A particle in a polyomino of 19 squares

· · · · A · · ·
B C D E F G H ·
I J K L M N O P
· · · Q R S · ·

A to S are unit squares. Bound the lowest eigenvalue λ of the continuum −∇² in the lettered region, with ψ = 0 on its walls. How is the kinetic energy shared between the directions?

Bounds, including the ranges in percent, are rounded outwards (lower ones down, upper ones up). Gaps and those ranges come from the printed bounds.

Enlarging the region lowers λ, so the enclosing 8×4 box gives λ ≥ π²(1/64 + 1/16) ≥ 0.7710. Rounding it into a disc of the same area 19 also lowers it (Faber–Krahn), so λ ≥ 2.4048²π/19 ≥ 0.9562. Along a wall-to-wall chord of length ℓ, the kinetic energy is at least π²/ℓ² per unit probability. Summed over the axis-parallel chords through a point, 1/ℓ² is 1/64 + 1/16 = 5/64 in M; 1/49 + 1/16 = 65/784 in F; 1/64 + 1/9 = 73/576 in L and N; 1/49 + 1/9 = 58/441 in E and G; 1/16 + 1/9 = 25/144 in R; 1/9 + 1/9 = 2/9 in Q and S; and no less in A, B, C, D, H, I, J, K, O and P. So λ ≥ 5π²/64 ≥ 0.7710.

The inscribed 3×3 rectangle EFGLMNQRS gives λ ≤ 2π²/9 ≤ 2.194. A better trial state mixes the normalized ground states of two rectangles, each extended by zero: u₁ on EFGLMNQRS (3×3, level 2.194) and u₂ on BCDEFGHIJKLMNO (7×2, level 2.669). Where they overlap, (∫uᵢuⱼ, ∫∇uᵢ·∇uⱼ) is (0.582, 0.757) for u₁u₂. These are rounded to the safe side, and ψ = 5u₁ + 3u₂ has ∫ψ² ≥ 51.46 and ∫|∇ψ|² ≤ 101.581, so λ ≤ 1.974.

Hersch's method gives each shared edge its own number p, and adds p∫ψ² over that edge to the energy on one side and −p∫ψ² on the other, which changes nothing in total. Each square then separates into intervals with these Robin coefficients at their ends (∞ at walls), and λ is at least the lowest square's level. The table gives each interval's two coefficients and its ground state, with rounded constants and coordinates measured within the square, and adds up the exact levels, each rounded down.

square | x ends: ground state | y ends: ground state | level ≥
A | (∞, ∞): sin(πx) | (−2.9, ∞): sinh(2.88(1−y)) | 9.869 − 8.306 = 1.563
B | (∞, −1.2): sinh(0.790x) | (−0.1, ∞): sin(1.50(1−y)) | −0.625 + 2.263 = 1.638
C | (1.2, −1): sinh(0.970x + 1.1) | (0.1, ∞): sin(1.63(1−y)) | −0.941 + 2.663 = 1.722
D | (1, −0.6): sinh(0.420x + 0.45) | (−0.3, ∞): sin(1.35(1−y)) | −0.177 + 1.829 = 1.652
E | (0.6, −0.4): sinh(0.194x + 0.33) | (−0.4, ∞): sin(1.26(1−y)) | −0.038 + 1.598 = 1.560
F | (0.4, 0.6): cos(0.956x − 0.40) | (−0.4, 2.9): sin(0.845(1−y) + 0.28) | 0.914 + 0.714 = 1.628
G | (−0.6, 0.9): sinh(0.467(1−x) + 0.58) | (−0.3, ∞): sin(1.35(1−y)) | −0.219 + 1.829 = 1.610
H | (−0.9, ∞): sin(0.542(1−x)) | (−0.5, ∞): sin(1.17(1−y)) | 0.294 + 1.358 = 1.652
I | (∞, −1.3): sinh(0.978x) | (∞, 0.1): sin(1.63y) | −0.956 + 2.663 = 1.707
J | (1.3, −0.9): sinh(0.826x + 0.75) | (∞, −0.1): sin(1.50y) | −0.683 + 2.263 = 1.580
K | (0.9, −1.1): cosh(1.13x + 1.1) | (∞, 0.3): sin(1.74y) | −1.269 + 3.032 = 1.763
L | (1.1, −0.3): sin(0.608x + 0.50) | (1, 0.4): cos(1.09y − 0.74) | 0.369 + 1.193 = 1.562
M | (0.3, 0.3): cos(0.756x − 0.38) | (0.7, 0.4): cos(0.995y − 0.61) | 0.571 + 0.990 = 1.561
N | (−0.3, 1.4): sin(0.702(1−x) + 0.46) | (1, 0.3): cos(1.04y − 0.76) | 0.492 + 1.089 = 1.581
O | (−1.4, 2.9): sinh(1.33(1−x) + 0.50) | (∞, 0.5): sin(1.84y) | −1.767 + 3.373 = 1.606
P | (−2.9, ∞): sinh(2.88(1−x)) | (∞, ∞): sin(πy) | −8.306 + 9.869 = 1.563
Q | (∞, −0.4): sin(1.26x) | (∞, −1): y | 1.598
R | (0.4, 0.4): cos(0.866x − 0.43) | (∞, −0.7): sin(0.921y) | 0.749 + 0.847 = 1.596
S | (−0.4, ∞): sin(1.26(1−x)) | (∞, −1): y | 1.598

Hence λ ≥ 1.560, set by E. Subdividing tightens this. Each row below uses the optimal p on its grid for the lower bound, and Rayleigh–Ritz with piecewise biquadratic functions for the upper one. Graded parts grow as 1:3:5:… from both ends.

parts per side | numbers p | functions | lower | upper | gap/upper | time
1 | 26 | 53 | 1.592 | 1.704 | 6.6% | 10 ms
2 equal | 128 | 257 | 1.626 | 1.691 | 3.8% | 30 ms
4 equal | 560 | 1121 | 1.654 | 1.685 | 1.8% | 70 ms
8 equal | 2336 | 4673 | 1.668 | 1.683 | 0.89% | 0.3 s
8 graded | 2336 | 4673 | 1.6746 | 1.6815 | 0.41% | 0.3 s
16 graded | 9536 | 19073 | 1.6792 | 1.6813 | 0.12% | 1.7 s

The certificate's 1.560 closes 83% of the gap between Faber–Krahn's 0.9562 and the upper bound 1.6813.

Let T be the ground state's kinetic energy along the x axis. Multiplying that term by t is the same as dividing lengths along the axis by √t, and the new level is at most 1.6813 + (t − 1)T.

t | lower | upper | hence
0.25 | 1.1605 | 1.1629 | T ≤ 0.695
0.64 | 1.4698 | 1.4727 | T ≤ 0.588
0.81 | 1.5736 | 1.5768 | T ≤ 0.567
1.21 | 1.7822 | 1.7859 | T ≥ 0.480
1.44 | 1.8861 | 1.8901 | T ≥ 0.465
4 | 2.6970 | 2.7023 | T ≥ 0.338

With 1.6792 ≤ λ ≤ 1.6813, T is 28% to 34% of λ along x (the best trial state has 31.1%).